Adsorbed layer on the stuffed kagome lattice, with a hard core, V₂, V₂′, ε_A and ε_B

The infinite stuffed kagome lattice consists of the integer points (x, y), of type A where x and y are both even and B elsewhere, with metric R² = x² + xy + y². Each site has an occupation n = 0 or 1, and H = Σ V nᵢnⱼ, counting each pair once, with couplings labelled by symmetry class. No two particles may form a pair of class 1 or 1′. A particle also costs ε_A on type A and ε_B on type B. The particles model adatoms on the top (A) and bridge (B) sites of a close-packed layer, ignoring any lower symmetry of the substrate.

class | R² | example | pairs per site
1 | 1 | (0,0) to (1,0), A–B | 3/2
1′ | 1 | (1,0) to (0,1), B–B | 3/2
2 | 3 | (0,0) to (1,1), A–B | 3/2
2′ | 3 | (−1,0) to (0,1), B–B | 3/2

Bound the least energy per site E₀ at each coverage θ from 0 to close packing, for (V₂, V₂′, ε_A, ε_B) = (10, 5, 8, 0), (12, −8, 11, 0), (20, 18, 0, 5), (−20, 9, 20, 0) and (−8, 7, 2, 0).

With spatial averages θ = ⟨n⟩ and P = ⟨nᵢnⱼ⟩, the energy per site is E = (3/2)V₂P₂ + (3/2)V₂′P₂′ + (1/4)ε_A θ_A + (3/4)ε_B θ_B. An inequality that holds in every state of a small cluster can be averaged over all the cluster's symmetry images. That makes it a linear constraint on these moments in any configuration, periodic or not. Below, a, b, c, … are the values on a cluster's sites, in order, and brackets give the classes of their pairs. Coexisting domains of two structures attain the chord between their points (θ, E). Kanamori's method proves a chord to be E₀ by writing E minus the chord as a sum of nonnegative terms. Overall θ = (θ_A + 3θ_B)/4.

For (10, 5, 8, 0), E = 2θ_A + 15P₂ + (15/2)P₂′. A search of periodic cells suggests these structures, with moments (θ_A, θ_B, P₂, P₂′):
I: the empty lattice; (0, 0, 0, 0); θ = 0, E = 0
II: particles only at (1,1), with periods (2,0), (0,2) (4-site cell); (0, 1/3, 0, 0); θ = 1/4, E = 0
III: particles only where x − y ≡ 0 mod 3 (12-site √3×√3 cell); (1/3, 1/3, 1/3, 1/3); θ = 1/3, E = 49/6

Chord I–II is exact, as E = 2θ_A + 15P₂ + (15/2)P₂′ ≥ 0.
On the equilateral triangle a (2,0), b (0,1), c (1,2) [types ABB; ab, ac in class 2; bc in 2′], the integer N = b+c−a has ⟨N⟩ = −θ_A + 2θ_B and ⟨N²⟩ = θ_A + 2θ_B − 4P₂ + 2P₂′, so N(N−1) ≥ 0 gives L₁ = θ_A − 2P₂ + P₂′ ≥ 0.
On the rhombus a (0,0), b (1,0), c (−1,1), d (0,1) [types ABBB; ab, ac, ad, bd, cd excluded; bc in 2′], N = a+b+c+d has ⟨N⟩ = θ_A + 3θ_B and ⟨N²⟩ = θ_A + 3θ_B + 2P₂′, so (N−1)(N−2) ≥ 0 gives L₂ = 1 − θ_A − 3θ_B + P₂′ ≥ 0.
On the rhombus a (0,0), b (1,0), c (0,1), d (1,1) [types ABBB; ab, ac, bc, bd, cd excluded; ad in 2], N = a+b+c+d has ⟨N⟩ = θ_A + 3θ_B and ⟨N²⟩ = θ_A + 3θ_B + 2P₂, so (N−1)(N−2) ≥ 0 gives L₃ = 1 − θ_A − 3θ_B + P₂ ≥ 0.
Chord II–III is exact, as E − (98θ − 49/2) = 2L₁ + (11/2)L₂ + 19L₃ ≥ 0.
On (−1,0), (0,1) [types BB; in class 2′], L₄ = ⟨a(1−b)⟩ = θ_B − P₂′ ≥ 0.
Also 1/3 − θ = (1/12)L₁ + (1/6)L₂ + (1/6)L₃ + (1/4)L₄, so III is close-packed.

So at chemical potential μ the ground state has θ = 1/4 for 0 < μ < 98. A linear program at fixed θ also bounds E₀, starting from the range that the one-site moments leave each term alone (Fréchet's inequalities). The table gives its bound at the θ of II and III as larger clusters are admitted, and the worst gap there, relative to |E| = 49/6 of III.

θ | 1/4 | 1/3 | gap
each term alone (Fréchet) | 0 | 0 | 100%
plus L on ≤ 3 sites | 0 | 0 | 100%
plus L on ≤ 4 sites | 0 | 49/6 | 0

For (12, −8, 11, 0), E = (11/4)θ_A + 18P₂ − 12P₂′. The candidates are:
I: θ = 0, E = 0
IV: particles only at (0,1), (3,1), (1,2), with periods (2,2), (−2,4) (12-site √3×√3 cell); (0, 1/3, 0, 1/3); θ = 1/4, E = −4
III: θ = 1/3, E = 35/12

Chord I–IV is exact, as E + 16θ = 12L₄ + (27/4)θ_A + 18P₂ ≥ 0.
On (1,0), (0,1), (1,1) [types BBB; all pairs excluded], only one particle fits, so L₅ = 1 − 3θ_B ≥ 0.
Chord IV–III is exact, as E − (83θ − 99/4) = 18L₃ + 12L₄ + (27/4)L₅ ≥ 0.
So θ = 1/4 for −16 < μ < 83.

For (20, 18, 0, 5), E = (15/4)θ_B + 30P₂ + 27P₂′. The candidates are:
I: θ = 0, E = 0
V: particles on type A and vacancies on type B; (1, 0, 0, 0); θ = 1/4, E = 0
III: θ = 1/3, E = 81/4

Chord I–V is exact, as E = (15/4)θ_B + 30P₂ + 27P₂′ ≥ 0.
Chord V–III is exact, as E − (243θ − 243/4) = (123/4)L₂ + 30L₃ + (15/4)L₄ ≥ 0.
So θ = 1/4 for 0 < μ < 243. At θ = 1/3 the linear program's bound, with Fréchet's inequalities always kept, drops from 81/4 to 41/4 without L₃. No other single L matters there.

For (−20, 9, 20, 0), E = 5θ_A − 30P₂ + (27/2)P₂′. The candidates are:
I: θ = 0, E = 0
VI: particles only at (0,0), (1,1), (4,1), (2,2), (1,4), with periods (6,0), (0,6) (36-site 3×3 cell); (2/9, 1/9, 1/9, 0); θ = 5/36, E = −20/9
VII: particles only at (0,0), (3,0), (0,3), with periods (2,2), (−2,4) (12-site √3×√3 cell); (1/3, 2/9, 2/9, 1/9); θ = 1/4, E = −7/2
III: θ = 1/3, E = −23/6

On (0,0), (1,1) [types AB; in class 2], L₆ = ⟨b(1−a)⟩ = θ_B − P₂ ≥ 0.
Chord I–VI is exact, as E + 16θ = 9L₁ + 12L₆ + (9/2)P₂′ ≥ 0.
On a (2,−2), b (0,−1), c (1,−1), d (2,−1), e (3,−1), f (−1,0), g (0,0), k (1,0), l (2,0), m (3,0), o (−1,1), p (0,1), r (1,1), s (2,1), t (−2,2), u (−1,2), v (0,2), w (1,2), β (2,2), γ (−1,3), ζ (0,3) [types ABBBBBABABBBBBABABABB], add these lines, whose means follow the arrows:
  2(a + t + β) → 6θ_A
  −(cl + dg + gu + lw + ov + sv) − 2(ab + ae + ak + ft + gr + kv + lp + mβ + pt + rβ + tγ + βζ) → −30P₂
  2(bk + ek + fp + mr + pγ + rζ) + bo + cf + cp + dm + dr + es + ko + ks + pw + ru + uζ + wγ → 24P₂′
Over 3,894 allowed states the least sum is −2, so L₇ = 1 + 3θ_A − 15P₂ + 12P₂′ ≥ 0.
Chord VI–VII is exact, as E − (−(23/2)θ − 5/8) = 6L₁ + (69/8)L₆ + (5/8)L₇ ≥ 0.
On a (0,0), b (1,0), c (2,0), d (0,1), e (1,1), f (2,1), g (0,2) [types ABABBBA], add:
  2g − (a + c) → 0
  −(b + d + e) → −3θ_B
  ae + cd − 2bg − 3fg → −3P₂
  3bf → 3P₂′
  ac + ag − 2cg → 0, in a further class 3′, with R² = 4
Over 21 allowed states the least sum is −1, so L₈ = 1 − 3θ_B − 3P₂ + 3P₂′ ≥ 0.
Chord VII–III is exact, as E − (−4θ − 5/2) = 6L₁ + (21/2)L₆ + (5/2)L₈ ≥ 0.
So θ = 5/36 for −16 < μ < −23/2 and θ = 1/4 for −23/2 < μ < −4.

For (−8, 7, 2, 0), E = (1/2)θ_A − 12P₂ + (21/2)P₂′. The candidates are:
I: θ = 0, E = 0
VI: θ = 5/36, E = −11/9
VIII: particles only where 2x + y ≡ 0 mod 4 (8-site cell); (1/2, 1/6, 1/6, 0); θ = 1/4, E = −7/4
III: θ = 1/3, E = −1/3

Chord I–VI is exact, as E + (44/5)θ = (27/10)L₁ + (33/5)L₆ + (39/5)P₂′ ≥ 0.
Chord VI–VIII is exact, as E − (−(19/4)θ − 9/16) = (57/16)L₆ + (9/16)L₇ + (15/4)P₂′ ≥ 0.
Chord VIII–III is exact, as E − (17θ − 6) = (15/4)L₂ + (21/4)L₆ + (9/4)L₈ ≥ 0.
So θ = 5/36 for −44/5 < μ < −19/4 and θ = 1/4 for −19/4 < μ < 17.

The searches whose results were kept took 0.6 s, with candidate clusters and inequalities already listed.